# A lower bound from local energies: the π electrons of isoxazole with its C1–H6 bond stretched to 1.70 Å

Isoxazole (C₃H₃NO, SMILES c1cnoc1, with its heavy atoms numbered from the left), with its C1–H6 bond stretched from 1.07 to 1.70 Å. Bond lengths in Å: C2–N 1.30; C1–C5 1.36. We keep 6 electrons in 5 atom-centred combinations of RHF/6-31G* orbitals, and freeze the other 30. They are 1 = p(C1), 2 = p(C2), 3 = p(N), 4 = p(O), 5 = p(C5). Only the Coulomb integrals (pp|qq) are kept, and the mean field of the others is included in h. Off-diagonal elements of h that are smaller than 20 millihartree are dropped.

H = Σ h_pq E_pq + ½ Σ (pq|rs) (E_pq E_rs − δ_qr E_ps), where E_pq = a†_p↑ a_q↑ + a†_p↓ a_q↓. It is defined by these rounded integrals, in units of 5 millihartree, with h_pq = h_qp and (pq|rs) = (qp|rs) = (rs|pq). Any others are zero.
h11 = −350, h22 = −359, h33 = −415, h44 = −490, h55 = −374, h12 = −27, h15 = −29, h23 = −31, h34 = −24, h45 = −27
(11|11) = 125, (11|22) = 64, (11|33) = 45, (11|44) = 46, (11|55) = 67, (22|22) = 125, (22|33) = 71, (22|44) = 47, (22|55) = 45, (33|33) = 147, (33|44) = 71, (33|55) = 45, (44|44) = 164, (44|55) = 70, (55|55) = 126

Proved bounds are rounded outwards, and the gaps between them come from the printed numbers. Means, estimates and other approximate numbers below are rounded one at a time, so a list of them can miss its exact total in the last digit, and one that shows as zero may just be small. The bounds and gains that are used to compare choices come from unrounded coefficients, so a proof with rounded ones can differ from them. Choices that are combined are tuned again together, so their gains do not simply add.

The aim is to bound the lowest energy E with three up and three down electrons from below, using only a guess at the sizes of the ground state's amplitudes.

## A trial state

For an upper bound use a Gutzwiller state ψ. Start from the determinant with these molecular orbitals, given as unnormalized combinations of orbitals 1 to 5:
two electrons in each of (−2, −3, 3, 20, 5), (1, 14, 20, 1, −5) and (20, 8, −2, 0, 17)
Expand it in occupations of the original orbitals, and multiply each term by g_p for every doubly occupied p, with g = (0.7, 0.7, 0.6, 0.7, 0.65).
Let z1 be the number of electrons in orbital 1 minus one, m1 its up electrons minus its down electrons, and so on. Summing exactly over the determinants of ψ gives, after rounding,
⟨z⟩ ≈ (0.09, −0.03, 0.20, 0.76, −0.02)
⟨z²⟩ ≈ (0.37, 0.35, 0.37, 0.77, 0.35)
The off-diagonal elements of h contribute −157.004 to its energy and the rest of H −1455.137, both rounded up, so E ≤ −1612.14.

## One square for each pair of determinants

Choose any positive number u_I for each determinant I. If H connects I and J by the element t, take the vector v = u_J |I⟩ ± u_I |J⟩, with the sign of t. The nonnegative operator |t| v v†/(u_I u_J) has that same element, and has |t| u_J/u_I and |t| u_I/u_J on its diagonal. Subtracting one of these for every such pair leaves a diagonal operator, with the values
e_I = H_II − Σ_J |H_IJ| u_J/u_I, summed over J ≠ I.
So E is at least the lowest of these local energies, which is Barta's inequality. The off-diagonal elements of H are the h_pq, for an electron that moves between p and q. Measure the local energies from −1509, the lowest H_II, and write a determinant by what each orbital holds.

Taking every u = 1 gives Gershgorin's bound.

The lowest local energies are those of these determinants, and of any with the same sum:
|↑↓↑2↓⟩: 0 − 3·27 − 2·31 − 2·29 − 24 = −225
|↑↑↓2↓⟩: 0 − 2·31 − 2·29 − 27 − 24 = −171
|2↑↓20⟩: 53 − 3·27 − 2·31 − 2·29 − 24 = −172
So E ≥ −1509 − 225 = −1734. The mean local energy, weighted by u², is about −41.16.
That mean is the energy of u itself when the signs are ignored, so no choice of u can give a bound above it.

## Improving the guess

Raising u for a determinant raises its own local energy and lowers its neighbours'. So u should grow where the local energy is lowest. Take u to be a product of factors g^f, like a Jastrow factor, where each f is a simple function of the occupations. These are the families to try:
- each orbital's charge: z1, z2, z3, z4, z5
- Gutzwiller factors: z1², z2², z3², z4², z5²
- spins across the strong hops: m1 m2, m1 m5, m2 m3, m3 m4, m4 m5
- charges across the strong hops: z1 z2, z1 z5, z2 z3, z3 z4, z4 z5
- both ends of a strong hop charged: z1² z2², z1² z5², z2² z3², z3² z4², z4² z5²
- other pairs of charges: z1 z3, z1 z4, z2 z4, z2 z5, z3 z5
A family is promising if it accounts for much of the variation in the local energy. So each round shows the share of its variance, weighted by u², that a least-squares fit gains from the family. But the bound depends only on the lowest local energies, so a family helps only if it tells those determinants from their neighbours. The last column is the lowest local energy with that family added, when all the g are tuned to make it highest (computed, not proved). We take the best by that column, for up to four rounds. After each choice we tune the g with a preference for values near 1, round them, and then adjust them in steps of 0.01 to raise the bound. That preference, as well as the rounding, can leave the bound below the value in the table.

## Round 1

| family | share of the variance | lowest local energy |
| --- | --- | --- |
| each orbital's charge | 43% | −199.7 |
| Gutzwiller factors | 25% | −173.0 |
| spins across the strong hops | 19% | −164.1 |
| charges across the strong hops | 33% | −199.9 |
| both ends of a strong hop charged | 16% | −196.5 |
| other pairs of charges | 45% | −225.0 |

Take spins across the strong hops. Tuning, rounding and adjusting the g gives
u = 0.89^(m1 m2) · 0.82^(m1 m5) · 0.88^(m2 m3) · 1.09^(m3 m4) · 1.18^(m4 m5)

The lowest local energies are those of these determinants, and of any with the same sum, where the ratios are shown rounded:
|↑↑↓2↓⟩: 0 − 62·0.9888 − 58·0.9213 − 24·1.0384 − 27·0.8938 ≈ −163.80
|20220⟩: 83 − 58·1.21951 − 62·1.13636 − 54·1.12360 − 54·0.84746 ≈ −164.62
|202↑↓⟩: 95 − 107·1.18000 − 31·1.23864 − 27·1.37024 − 31·1.04254 − 27·0.92135 ≈ −163.85
So E ≥ −1509 − 164.63 = −1673.63. The mean local energy, weighted by u², is about −46.56.

## Round 2

| family | share of the variance | lowest local energy |
| --- | --- | --- |
| each orbital's charge | 46% | −143.1 |
| Gutzwiller factors | 12% | −147.8 |
| charges across the strong hops | 43% | −147.7 |
| both ends of a strong hop charged | 8% | −147.8 |
| other pairs of charges | 37% | −144.5 |

Take each orbital's charge. Tuning, rounding and adjusting the g gives
u = 0.81^(m1 m2) · 0.86^(m1 m5) · 0.82^(m2 m3) · 0.74^(m3 m4) · 0.81^(m4 m5) · 0.85^(z1) · 0.78^(z2) · 0.98^(z3) · 1.75^(z4) · 0.89^(z5)

The lowest local energies are those of these determinants, and of any with the same sum, where the ratios are shown rounded:
|↑↑↓2↓⟩: 0 − 31·1.2719 − 29·1.1117 − 29·1.0140 − 31·0.8057 − 24·0.3720 − 27·0.3237 ≈ −143.72
|202↑↓⟩: 95 − 27·1.5927 − 31·1.3117 − 27·1.3173 − 24·1.4464 − 27·0.9743 − 29·0.8481 − 31·0.7183 − 27·0.4119 ≈ −143.24
|02↑↓2⟩: 106 − 27·1.641 − 29·1.371 − 27·1.455 − 24·1.321 − 27·1.103 − 31·0.930 − 29·0.900 − 24·0.414 ≈ −143.70
So E ≥ −1509 − 143.72 = −1652.72. The mean local energy, weighted by u², is about −81.32.

## Round 3

| family | share of the variance | lowest local energy |
| --- | --- | --- |
| Gutzwiller factors | 15% | −137.2 |
| charges across the strong hops | 44% | −129.2 |
| both ends of a strong hop charged | 17% | −131.0 |
| other pairs of charges | 75% | −121.2 |

Take other pairs of charges. Tuning, rounding and adjusting the g gives
u = 0.84^(m1 m2) · 0.74^(m1 m5) · 0.74^(m2 m3) · 0.85^(m3 m4) · 0.81^(m4 m5) · 0.69^(z1) · 0.69^(z2) · 1.02^(z3) · 2.11^(z4) · 0.97^(z5) · 1.38^(z1 z3) · 1.41^(z1 z4) · 1.41^(z2 z4) · 1.37^(z2 z5) · 1.29^(z3 z5)

The lowest local energies are those of these determinants, and of any with the same sum, where the ratios are shown rounded:
|↑↓↓2↑⟩: 0 − 54·1.53397 − 27·0.73087 − 24·0.80649 ≈ −121.92
|↑2↓↓↑⟩: 85 − 27·2.8830 − 31·2.0704 − 27·1.8262 − 27·0.5752 ≈ −121.86
|↑2↓↑↓⟩: 85 − 24·2.008 − 31·1.496 − 29·1.154 − 27·1.141 − 27·1.000 − 29·0.311 − 27·0.228 − 24·0.236 ≈ −121.68
So E ≥ −1509 − 121.93 = −1630.93. The mean local energy, weighted by u², is about −100.23.

## Round 4

| family | share of the variance | lowest local energy |
| --- | --- | --- |
| Gutzwiller factors | 20% | −109.8 |
| charges across the strong hops | 20% | −109.8 |
| both ends of a strong hop charged | 12% | −113.4 |

Take Gutzwiller factors. Tuning, rounding and adjusting the g gives
u = 0.86^(m1 m2) · 0.74^(m1 m5) · 0.73^(m2 m3) · 0.92^(m3 m4) · 0.88^(m4 m5) · 0.84^(z1) · 0.77^(z2) · 0.99^(z3) · 2.19^(z4) · 0.71^(z5) · 1.41^(z1 z3) · 1.18^(z2 z4) · 1.83^(z2 z5) · 2.04^(z3 z5) · 0.81^(z1²) · 0.98^(z2²) · 0.92^(z3²) · 0.74^(z4²) · 1.1^(z5²)

The lowest local energies are those of these determinants, and of any with the same sum, where the ratios are shown rounded:
|2↑↓20⟩: 53 − 29·1.49063 − 29·1.10247 − 31·0.90707 − 31·0.47757 − 27·0.52204 − 27·0.49195 − 27·0.41638 − 24·0.28357 ≈ −110.55
|↑↓↑↓2⟩: 71 − 27·2.5798 − 29·0.8514 − 31·0.7464 − 27·0.8360 − 24·0.4958 − 31·0.3633 − 24·0.4216 − 27·0.2971 ≈ −110.36
|20022⟩: 228 − 54·4.0884 − 48·2.4497 ≈ −110.36
So E ≥ −1509 − 110.55 = −1619.55. The mean local energy, weighted by u², is about −104.08.

## Where the slack is

The bound is about 7.41 below the upper bound. In ψ the squares account for 1.57 of that, and local energies above the lowest for 5.84. A perfect u would make all the local energies equal, and give about −1614.13 (computed, not proved), which is the lowest energy if every off-diagonal element of H is made negative. That is E itself, to these digits, so the fermions' signs cost nothing here.

## Result

So −1619.55 ≤ E ≤ −1612.14 is proved for this Hamiltonian. The window is 7.41 wide (about 37 millihartree). Diagonalizing in floating point gives E ≈ −1614.13, which isn't part of the proof.

# The same method for 6 electrons in 5 orbitals of cyclopropylamine with its N–C2 bond stretched to 3.60 Å

Cyclopropylamine (C₃H₇N, SMILES NC1CC1, with its heavy atoms numbered from the left), with its N–C2 bond stretched from 1.43 to 3.60 Å. Bond lengths in Å: C3–C4 1.50. We keep 6 electrons in 5 atom-centred combinations of RHF/cc-pVDZ orbitals, and freeze the other 26. They are 1 = sp(C3→C4), 2 = sp(C4→C3), 3 = sp(N), 4 = p(N→C2), 5 = p(C2→N). Only the Coulomb integrals (pp|qq) and the larger exchange integrals (pq|pq) are kept, and the mean field of the others is included in h. Off-diagonal elements of h that are smaller than 20 millihartree are dropped.

H = Σ h_pq E_pq + ½ Σ (pq|rs) (E_pq E_rs − δ_qr E_ps), where E_pq = a†_p↑ a_q↑ + a†_p↓ a_q↓. It is defined by these rounded integrals, in units of 10 millihartree, with h_pq = h_qp and (pq|rs) = (qp|rs) = (rs|pq). Any others are zero.
h11 = −153, h22 = −153, h33 = −232, h44 = −199, h55 = −149, h12 = −39, h15 = 7, h25 = 7, h34 = −2, h35 = −2, h45 = −5
(11|11) = 77, (11|22) = 47, (11|33) = 12, (11|44) = 13, (11|55) = 30, (22|22) = 77, (22|33) = 11, (22|44) = 13, (22|55) = 30, (33|33) = 76, (33|44) = 58, (33|55) = 17, (44|44) = 60, (44|55) = 19, (55|55) = 58
(34|34) = 7

The aim is to bound the lowest energy E with three up and three down electrons from below, using only a guess at the sizes of the ground state's amplitudes.

## A trial state

For an upper bound use a Gutzwiller state ψ. Start from the determinant with these molecular orbitals, given as unnormalized combinations of orbitals 1 to 5:
two electrons in each of (49, 50, 0, 5, −11), (0, 0, 50, 0, 1) and (−2, −2, 0, 50, 11)
Expand it in occupations of the original orbitals, and multiply each term by g_p for every doubly occupied p, with g = (0.85, 0.85, 1, 0.05, 0.9).
Summing exactly over the determinants of ψ gives, after rounding,
⟨z⟩ ≈ (−0.03, 0.00, 1.00, 0.01, 0.02)
⟨z²⟩ ≈ (0.42, 0.42, 1.00, 0.04, 0.07)
The off-diagonal elements of h contribute −83.25 to its energy and the rest of H −686.22, both rounded up, so E ≤ −769.47.

## One square for each pair of determinants

The off-diagonal elements of H are the h_pq, for an electron that moves between p and q, and the exchange integrals (pq|pq), for two opposite spins that change places or a pair that moves. Measure the local energies from −701, the lowest H_II, and write a determinant by what each orbital holds.

Taking every u = 1 gives Gershgorin's bound.

The lowest local energies are those of these determinants, and of any with the same sum:
|↑↓2↑↓⟩: 0 − 2·39 − 2·7 − 2·5 − 2·2 = −106
|↑↓↑2↓⟩: 22 − 2·39 − 2·7 − 3·2 − 5 = −81
|022↑↓⟩: 28 − 2·39 − 2·7 − 2·5 − 2·2 = −78
So E ≥ −701 − 106 = −807. The mean local energy, weighted by u², is about 11.96.

## Improving the guess

Take u to be a product of factors g^f, like a Jastrow factor, where each f is a simple function of the occupations. These are the families to try:
- each orbital's charge: z1, z2, z3, z4, z5
- Gutzwiller factors: z1², z2², z3², z4², z5²
- spins across the strong hops: m1 m2
- charges across the strong hops: z1 z2
- both ends of a strong hop charged: z1² z2²
- other pairs of charges: z1 z5, z2 z5, z3 z4, z3 z5, z4 z5
- other coupled spins: m1 m5, m2 m5, m3 m4, m3 m5, m4 m5
The last column is the lowest local energy with that family added, when all the g are tuned to make it highest (computed, not proved).

## Round 1

| family | share of the variance | lowest local energy |
| --- | --- | --- |
| each orbital's charge | 62% | −103.1 |
| Gutzwiller factors | 16% | −79.0 |
| spins across the strong hops | 10% | −92.0 |
| charges across the strong hops | 31% | −94.3 |
| both ends of a strong hop charged | 5% | −94.3 |
| other pairs of charges | 9% | −94.6 |
| other coupled spins | 3% | −88.7 |

Take Gutzwiller factors. Tuning, rounding and adjusting the g gives
u = 0.85^(z1²) · 0.99^(z2²) · 5.58^(z3²) · 0.92^(z4²) · 0.56^(z5²)

The lowest local energies are those of these determinants, and of any with the same sum, where the ratios are shown rounded:
|↑↓2↓↑⟩: 0 − 78·0.8415 − 14·0.5544 − 10·0.5152 − 2·0.1649 − 2·0.1004 ≈ −79.08
|↑↓↓2↑⟩: 22 − 78·0.8415 − 4·3.1248 − 2·6.0652 − 14·0.5544 − 5·0.6087 ≈ −79.07
|022↑↓⟩: 28 − 78·1.1884 − 10·0.5152 − 7·0.6588 − 7·0.5657 − 2·0.1649 − 2·0.1004 ≈ −78.95
So E ≥ −701 − 79.09 = −780.09. The mean local energy, weighted by u², is about 2.72.

## Round 2

| family | share of the variance | lowest local energy |
| --- | --- | --- |
| each orbital's charge | 58% | −76.9 |
| spins across the strong hops | 3% | −74.5 |
| charges across the strong hops | 53% | −75.6 |
| both ends of a strong hop charged | 2% | −75.1 |
| other pairs of charges | 16% | −75.7 |
| other coupled spins | 3% | −73.9 |

Take other coupled spins. Tuning, rounding and adjusting the g gives
u = 0.87^(z1²) · 0.97^(z2²) · 3.99^(z3²) · 1.41^(z4²) · 0.67^(z5²) · 1.34^(m1 m5) · 1.34^(m2 m5) · 0.79^(m3 m4) · 0.86^(m3 m5) · 0.44^(m4 m5)

The lowest local energies are those of these determinants, and of any with the same sum, where the ratios are shown rounded:
|↑↓2↓↑⟩: 0 − 78·0.8439 − 10·0.4157 − 14·0.2860 − 2·0.1808 − 2·0.0935 ≈ −74.53
|↑↓↓2↑⟩: 22 − 78·0.8439 − 2·5.5309 − 4·2.2990 − 14·0.5589 − 5·0.5173 ≈ −74.49
|0↑2↓2⟩: 31 − 39·1.115 − 7·3.899 − 7·3.290 − 5·1.571 − 7·0.420 − 2·0.353 ≈ −74.31
So E ≥ −701 − 74.54 = −775.54. The mean local energy, weighted by u², is about −4.16.

## Round 3

| family | share of the variance | lowest local energy |
| --- | --- | --- |
| each orbital's charge | 64% | −72.3 |
| spins across the strong hops | 0% | −73.9 |
| charges across the strong hops | 65% | −72.3 |
| both ends of a strong hop charged | 0% | −72.4 |
| other pairs of charges | 6% | −72.1 |

Take other pairs of charges. Tuning, rounding and adjusting the g gives
u = 0.92^(z1²) · 0.91^(z2²) · 2.09^(z3²) · 0.57^(z4²) · 0.68^(z5²) · 1.42^(m1 m5) · 1.42^(m2 m5) · 1.45^(m3 m4) · 0.8^(m3 m5) · 0.44^(m4 m5) · 1.22^(z1 z5) · 1.21^(z2 z5) · 1.18^(z3 z4) · 1.01^(z3 z5) · 0.58^(z4 z5)

The lowest local energies are those of these determinants, and of any with the same sum, where the ratios are shown rounded:
|022↑↓⟩: 28 − 78·1.1945 − 7·0.2722 − 7·0.2661 − 5·0.3464 − 5·0.2496 − 2·0.1500 − 2·0.0979 ≈ −72.41
|↑22↓0⟩: 42 − 39·1.0027 − 7·4.4885 − 7·3.7578 − 2·5.0300 − 5·0.6114 − 7·0.4310 − 2·0.4749 − 2·0.2297 ≈ −72.37
|02↑2↓⟩: 51 − 78·1.1945 − 2·6.6667 − 7·0.8426 − 2·2.3092 − 5·0.6528 − 7·0.2842 − 2·0.5488 ≈ −72.37
So E ≥ −701 − 72.42 = −773.42. The mean local energy, weighted by u², is about 10.44.

## Round 4

| family | share of the variance | lowest local energy |
| --- | --- | --- |
| each orbital's charge | 61% | −70.4 |
| spins across the strong hops | 0% | −72.1 |
| charges across the strong hops | 61% | −71.3 |
| both ends of a strong hop charged | 0% | −71.6 |

Take each orbital's charge. Tuning, rounding and adjusting the g gives
u = 0.91^(z1²) · 0.92^(z2²) · 1.5^(z3²) · 0.53^(z4²) · 0.73^(z5²) · 1.49^(m1 m5) · 1.49^(m2 m5) · 1.37^(m3 m4) · 0.75^(m3 m5) · 0.45^(m4 m5) · 1.36^(z1 z5) · 1.36^(z2 z5) · 0.85^(z3 z4) · 0.98^(z3 z5) · 0.62^(z4 z5) · 0.77^(z1) · 0.78^(z2) · 1.78^(z3) · 1.16^(z4) · 0.82^(z5)

The lowest local energies are those of these determinants, and of any with the same sum, where the ratios are shown rounded:
|↑↓2↓↑⟩: 0 − 39·0.8481 − 39·0.8265 − 5·0.3446 − 7·0.2289 − 7·0.2157 − 5·0.2289 − 2·0.1382 − 2·0.0736 ≈ −71.71
|↑↑2↓↓⟩: 0 − 7·2.515 − 7·2.510 − 7·2.365 − 7·2.309 − 2·1.515 − 2·0.384 ≈ −71.69
|↑↓2↑↓⟩: 0 − 39·0.8481 − 39·0.8265 − 5·0.3446 − 7·0.2294 − 7·0.2106 − 5·0.2289 − 2·0.1382 − 2·0.0736 ≈ −71.68
So E ≥ −701 − 71.72 = −772.72. The mean local energy, weighted by u², is about −44.15.

## Where the slack is

The bound is about 3.25 below the upper bound. In ψ the squares account for 2.48 of that, and local energies above the lowest for 0.76. Rounding accounts for the remaining 0.01. A perfect u would make all the local energies equal, and give about −771.33 (computed, not proved), which is the lowest energy if every off-diagonal element of H is made negative. The rest of the way to E is the price of ignoring the signs, which can't all be favourable around every loop of moves.

## Result

So −772.72 ≤ E ≤ −769.47 is proved for this Hamiltonian. The window is 3.25 wide (about 33 millihartree). Diagonalizing in floating point gives E ≈ −769.67, which isn't part of the proof.